A sum of squares for a Heisenberg magnet on a graph of seven sites and eleven bonds

Site i has spin sᵢ and spin vector Sᵢ (ħ = 1). Enclose the lowest eigenvalue E₀ of
  (a) H = S₁·S₂ + S₁·S₃ + S₂·S₃ + 4S₂·S₄ + 4S₂·S₅ + 4S₃·S₄ + 4S₃·S₅ + 3S₄·S₅ + S₄·S₆ + S₅·S₆ + 3S₆·S₇, with all spins 1/2
  (b) H = 2S₁·S₂ + 2S₁·S₃ + 2S₂·S₃ + 2S₂·S₄ + 2S₂·S₅ + 2S₃·S₄ + 2S₃·S₅ + 2S₄·S₅ + 5S₄·S₆ + 5S₅·S₆ + 2S₆·S₇, with all spins 1/2

Bounds are rounded outwards (lower ones down, upper ones up). Percentages come from the rounded numbers as printed.

(a) The aim is to write the energy as a constant plus squares A†A, whose means cannot be negative. Write [i j] for 4Sᵢ·Sⱼ. For spins ½, [i j]² = 3 − 2[i j] and [i j][j k] + [j k][i j] = 2[i k]. H is unchanged by the site permutations (2 3) and (4 5). Average the ground state over the group that these generate, and write ≃ between operators that then have equal means. Let K = 4H ≃ 2[1 2] + [2 3] + 16[2 4] + 3[4 5] + 2[4 6] + 3[6 7], and take
  A₁ = 4[2 7] + 3[3 7] + 4[4 7] + 4[5 7]
    A₁² = 171 − 32[2 7] + 24[2 3] + 32[2 4] + 32[2 5] − 18[3 7] + 24[3 4] + 24[3 5] − 32[4 7] + 32[4 5] − 32[5 7] ≃ 171 − 50[2 7] + 24[2 3] + 112[2 4] − 64[4 7] + 32[4 5]
  A₂ = 7 + [4 6] + [4 7] + 2[6 7]
    A₂² = 67 + 16[4 6] + 16[4 7] + 22[6 7]
  A₃ = 3[1 2] + 3[1 3] + 4[1 4] + 4[1 5] − 2[1 7]
    A₃² = 162 − 18[1 2] + 18[2 3] + 24[2 4] + 24[2 5] − 12[2 7] − 18[1 3] + 24[3 4] + 24[3 5] − 12[3 7] − 32[1 4] + 32[4 5] − 16[4 7] − 32[1 5] − 16[5 7] − 8[1 7] ≃ 162 − 36[1 2] + 18[2 3] + 96[2 4] − 24[2 7] − 64[1 4] + 32[4 5] − 32[4 7] − 8[1 7]
  A₄ = 9 + [1 3] + 2[3 4] + 2[3 5] + [3 7]
    A₄² = 111 + 16[1 3] + 28[3 4] + 28[3 5] + 16[3 7] + 4[1 4] + 4[1 5] + 2[1 7] + 8[4 5] + 4[4 7] + 4[5 7] ≃ 111 + 16[1 2] + 56[2 4] + 16[2 7] + 8[1 4] + 2[1 7] + 8[4 5] + 8[4 7]
Let W = 2A₁² + 6A₂² + A₃² + 8A₄², and compare it with the energy term by term:
operator | coefficient in W | in 48K
[1 2] | −36 + 8·16 = 92 | 96
[2 3] | 2·24 + 18 = 66 | 48
[2 4] | 2·112 + 96 + 8·56 = 768 | 768
[4 5] | 2·32 + 32 + 8·8 = 160 | 144
[4 6] | 6·16 = 96 | 96
[6 7] | 6·22 = 132 | 144
[2 7] | 2·(−50) − 24 + 8·16 = 4 | 0
[4 7] | 2·(−64) + 6·16 − 32 + 8·8 = 0 | 0
[1 4] | −64 + 8·8 = 0 | 0
[1 7] | −8 + 8·2 = 8 | 0
1 | 2·171 + 6·67 + 162 + 8·111 = 1794 | 0
So 48K ≃ W − 1794 + 4[1 2] − 18[2 3] − 16[4 5] + 12[6 7] − 4[2 7] − 8[1 7]. As ⟨W⟩ ≥ 0 and each bracket is −3 or 1, 4E₀ ≥ (−1794 − 12 − 18 − 16 − 36 − 4 − 8)/48 = −118/3 ≥ −39.3334.

For an upper bound, take the state with
  S₂ + S₃ (spin 1) and S₄ + S₅ (spin 1) coupled to spin 0, with scalar product −2
  the singlet S₆·S₇ = −3/4
  S₁ᶻ = 1/2
In a group of sites at its largest spin p, Sᵢ acts as sᵢ/p times the group's spin, and an inner bond gives sᵢsⱼ. A bond between separate factors of the state gives ⟨Sᵢᶻ⟩⟨Sⱼᶻ⟩. This gives ⟨H⟩ = 1/4 + 4·(−1/2) + 4·(−1/2) + 4·(−1/2) + 4·(−1/2) + 3·(1/4) + 3·(−3/4) = −37/4 = −9.25.

Hence −9.8334 ≤ E₀ ≤ −9.25, a gap of 6.3% of the trial energy's depth below the spectrum's mean (at 0). Numerically (uncertified) E₀ ≈ −9.4683, so the lower bound has 63% of the slack.

(b) Average as before. Let K = 4H ≃ 4[1 2] + 2[2 3] + 8[2 4] + 2[4 5] + 10[4 6] + 2[6 7], and take
  A₁ = 8 + 2[2 4] + 2[3 4] + 3[4 5] + 2[4 6] − [4 7]
    A₁² = 130 + 24[2 4] + 24[3 4] + 30[4 5] + 24[4 6] − 18[4 7] + 8[2 3] + 12[2 5] + 8[2 6] − 4[2 7] + 12[3 5] + 8[3 6] − 4[3 7] + 12[5 6] − 6[5 7] − 4[6 7] ≃ 130 + 72[2 4] + 30[4 5] + 36[4 6] − 24[4 7] + 8[2 3] + 16[2 6] − 8[2 7] − 4[6 7]
  A₂ = 4 + [1 2] + [1 3]
    A₂² = 22 + 6[1 2] + 6[1 3] + 2[2 3] ≃ 22 + 12[1 2] + 2[2 3]
  A₃ = 10 + [1 6] + 2[3 6] + 3[4 6] + 3[5 6] + 2[6 7]
    A₃² = 181 + 18[1 6] + 32[3 6] + 42[4 6] + 42[5 6] + 32[6 7] + 4[1 3] + 6[1 4] + 6[1 5] + 4[1 7] + 12[3 4] + 12[3 5] + 8[3 7] + 18[4 5] + 12[4 7] + 12[5 7] ≃ 181 + 18[1 6] + 32[2 6] + 84[4 6] + 32[6 7] + 4[1 2] + 12[1 4] + 4[1 7] + 24[2 4] + 8[2 7] + 18[4 5] + 24[4 7]
  A₄ = 6 − 5[1 6] − 6[2 6] − 6[3 6]
    A₄² = 327 − 110[1 6] − 144[2 6] − 144[3 6] + 60[1 2] + 60[1 3] + 72[2 3] ≃ 327 − 110[1 6] − 288[2 6] + 120[1 2] + 72[2 3]
Let W = 6A₁² + 12A₂² + 6A₃² + A₄²:
operator | in W | in 72K
[1 2] | 12·12 + 6·4 + 120 = 288 | 288
[2 3] | 6·8 + 12·2 + 72 = 144 | 144
[2 4] | 6·72 + 6·24 = 576 | 576
[4 5] | 6·30 + 6·18 = 288 | 144
[4 6] | 6·36 + 6·84 = 720 | 720
[6 7] | 6·(−4) + 6·32 = 168 | 144
[4 7] | 6·(−24) + 6·24 = 0 | 0
[2 6] | 6·16 + 6·32 − 288 = 0 | 0
[2 7] | 6·(−8) + 6·8 = 0 | 0
[1 6] | 6·18 − 110 = −2 | 0
[1 4] | 6·12 = 72 | 0
[1 7] | 6·4 = 24 | 0
1 | 6·130 + 12·22 + 6·181 + 327 = 2457 | 0
So 72K ≃ W − 2457 − 144[4 5] − 24[6 7] + 2[1 6] − 72[1 4] − 24[1 7]. Thus 4E₀ ≥ (−2457 − 144 − 24 − 6 − 72 − 24)/72 = −303/8 = −37.875.

For an upper bound, take 2a + 2b − c, where a = (1,2)(3,4)(5,6), b = (1,3)(2,5)(4,6), c = (1,6)(2,3)(4,5) are products of singlets (↑↓ − ↓↑)/√2, with the free spin up. Between two of them, Sᵢ·Sⱼ is −3/4 or 3/4 times the overlap if their bonds link i to j in an odd or even number of steps, and otherwise 0. So
  ⟨a|H|a⟩ = (3/4)(−2 − 2 − 5) = −27/4
  ⟨a|b⟩ = 1/4, ⟨a|H|b⟩ = (3/16)(−2 − 2 + 2 − 2 − 2 − 2 − 2 + 2 − 5 − 5) = −27/8
  ⟨a|c⟩ = 1/4, ⟨a|H|c⟩ = (3/16)(−2 + 2 − 2 + 2 − 2 − 2 + 2 − 2 + 5 − 5) = −3/4
  ⟨b|H|b⟩ = (3/4)(−2 − 2 − 5) = −27/4
  ⟨b|c⟩ = 1/4, ⟨b|H|c⟩ = (3/16)(2 − 2 − 2 + 2 − 2 − 2 + 2 − 2 − 5 + 5) = −3/4
  ⟨c|H|c⟩ = (3/4)(−2 − 2) = −3
and ⟨H⟩ = [4·(−27/4) + 8·(−27/8) − 4·(−3/4) + 4·(−27/4) − 4·(−3/4) − 3]/[4 + 8·(1/4) − 4·(1/4) + 4 − 4·(1/4) + 1] = −26/3 ≤ −8.6666.

Hence −9.4688 ≤ E₀ ≤ −8.6666, a gap of 9.3% of the trial energy's depth below the spectrum's mean (at 0). Numerically E₀ ≈ −8.9325, so the lower bound has 67% of the slack.